A donor in a parabolic well

The confinement has ω_z = 4. In effective atomic units and without spin, H = ½p² + 8z² − 1/r. Enclose E, the lowest level with L_z = m = 0 and odd parity under z → −z, in the 3D continuum.

Bounds, including intermediate ones, are rounded outwards (lower ones down, upper ones up). Gaps and percentages come from the printed numbers.

Expanded, H = H₀ − 1/r with H₀ = ½p² + 8z². Its spectrum in the sector starts at E₀ = 1.5·4 = 6.

Dropping the harmonic terms leaves the Coulomb level n = 2, so E ≥ −1/8. Giving 0.095p² to the attraction puts its level n = 2 at −0.125/0.19. Then H₀ − 0.095p² starts at 6·√0.81 ≥ 5.4000. Together, E ≥ 4.7421. From above, the trial function r e^(−λr) with nℓ = 2p has ⟨H⟩ = 0.5λ² − 0.5λ + 36/λ², and λ = 3 gives E ≤ 7.

To prove E ≥ ε, show that H − ε has no negative eigenvalue. For a share t of the kinetic energy, write H − ε = [t(p² + λ²)/2 − 1/r] + W. The bracket is diagonal in the Sturmians, which are Coulomb functions with the common exponent λ and ⟨1/r⟩ = 1. Its entries are tλn − 1, with n = radial nodes + ℓ + 1, so only the first few are negative. If W ≥ 0, then W ≥ WP(PWP)⁻¹PW for any projector P (Aronszajn), and with P on a few Sturmians that leaves a finite matrix. For one function φ, with w = ⟨s, Wφ⟩ on each Sturmian s, the determinant changes sign, so that one negative eigenvalue is lifted, if ⟨φ, Wφ⟩ + Σw²/(tλn − 1) < 0. Sturmians left out of a table have w = 0.

Take t = 0.113, λ = 3.5 and ε = 4.91. Then H₀ − 0.0565p² starts at 6·√0.887 ≥ 5.6508. That is at least ε + tλ²/2 = 5.602125, so W ≥ 0. For the single Sturmian φ with nℓ = 2p,
  Wφ = [6.209/r − 11.035 + 8z²]φ.
The table has each operator's element between s and φ at λ = 1. By scaling, w is their sum with the weights −11.035/3.5 ≈ −3.15286 and 8/3.5³ ≈ 0.186589, plus 6.209 for s = φ.
s (nℓ) | overlap | z² | w | tλn − 1 | w²/(tλn − 1)
2p | 2 | 9 | 1.5826 | −0.209 | −11.984
3p | −1 | −27/2 | 0.63391 | 0.1865 | 2.1546
4p | 0 | 27√10/10 | 1.5931 | 0.582 | 4.3608
4f | 0 | 12√10/5 | 1.4161 | 0.582 | 3.4456
5p | 0 | −9√5/10 | −0.37550 | 0.9775 | 0.14425
5f | 0 | −6√5/5 | −0.50067 | 0.9775 | 0.25644
The last column and ⟨φ, Wφ⟩ = 1.5826 add up to −0.040 < 0. That lifts the bracket's only negative entry, so E ≥ 4.91.

Now P takes all Sturmians with n ≤ N. The upper bound is Rayleigh–Ritz's in the same shells, with its own λ, and both are checked in interval arithmetic.
N | functions | λ | t | lower | upper | gap/binding | seconds, given λ
2 | 1 | 3.5 | 0.113 | 4.91 | 7.0 | 3.3 | 0.009
3 | 2 | 5 | 0.066 | 4.97 | 6.6 | 2.5 | 0.008
4 | 4 | 4 | 0.081 | 5.07 | 5.82 | 1.2 | 0.008
6 | 9 | 4 | 0.072 | 5.19 | 5.54 | 0.55 | 0.008
8 | 16 | 5 | 0.047 | 5.25 | 5.437 | 0.29 | 0.009
11 | 30 | 4 | 0.062 | 5.311 | 5.393 | 0.13 | 0.01
15 | 56 | 5 | 0.042 | 5.343 | 5.3671 | 0.038 | 0.01
21 | 110 | 5 | 0.041 | 5.3558 | 5.3599 | 0.0064 | 0.02
29 | 210 | 6 | 0.03 | 5.35848 | 5.358870 | 6.1e-4 | 0.06
41 | 420 | 6 | 0.03 | 5.358789 | 5.3588026 | 2.1e-5 | 0.2
52 | 676 | 8 | 0.018 | 5.35880072 | 5.35880131 | 9.2e-7 | 0.7
The binding energy obeys 0.64119869 ≤ E₀ − E ≤ 0.64119928, and relative gaps use its lower end. The earlier lower bounds fall short of the best upper one by 855% (free atom), 96.2% (shared kinetic energy) and 70% (one-function projection).

Keeping only the lowest angular momenta, at N = 29 and the same λ, with t searched afresh:
max ℓ | its weight in ψ at N = 52 (uncertified) | lower | upper
1 | 0.6111 | 4.96 | 6.4
3 | 0.2491 | 5.12 | 5.72
5 | 0.0889 | 5.22 | 5.51
7 | 0.0319 | 5.283 | 5.429
9 | 0.0117 | 5.309 | 5.393

The best Ritz function's moments (uncertified), with the first trial's in brackets, are ⟨1/r⟩ ≈ 0.944 (1.50), ⟨x² + y²⟩ ≈ 1.93 (0.333) and ⟨z²⟩ ≈ 0.364 (0.500).

Other levels, bounded the same way:
sector | level | lower | upper | level − E ≥ | ≤
m = 0, even in z | 1 | 1.03713 | 1.03714 | −4.32168 | −4.32166
m = 1, even in z | 1 | 1.7853 | 1.7899 | −3.5736 | −3.5689

Varying a factor on the confining frequencies:
factor | E₀ | binding at least | at most
0.3 | 1.8 | 0.45776 | 0.45780
0.7 | 4.2 | 0.58255 | 0.58256
1 | 6 | 0.64119 | 0.64120
1.4 | 8.4 | 0.69948 | 0.69956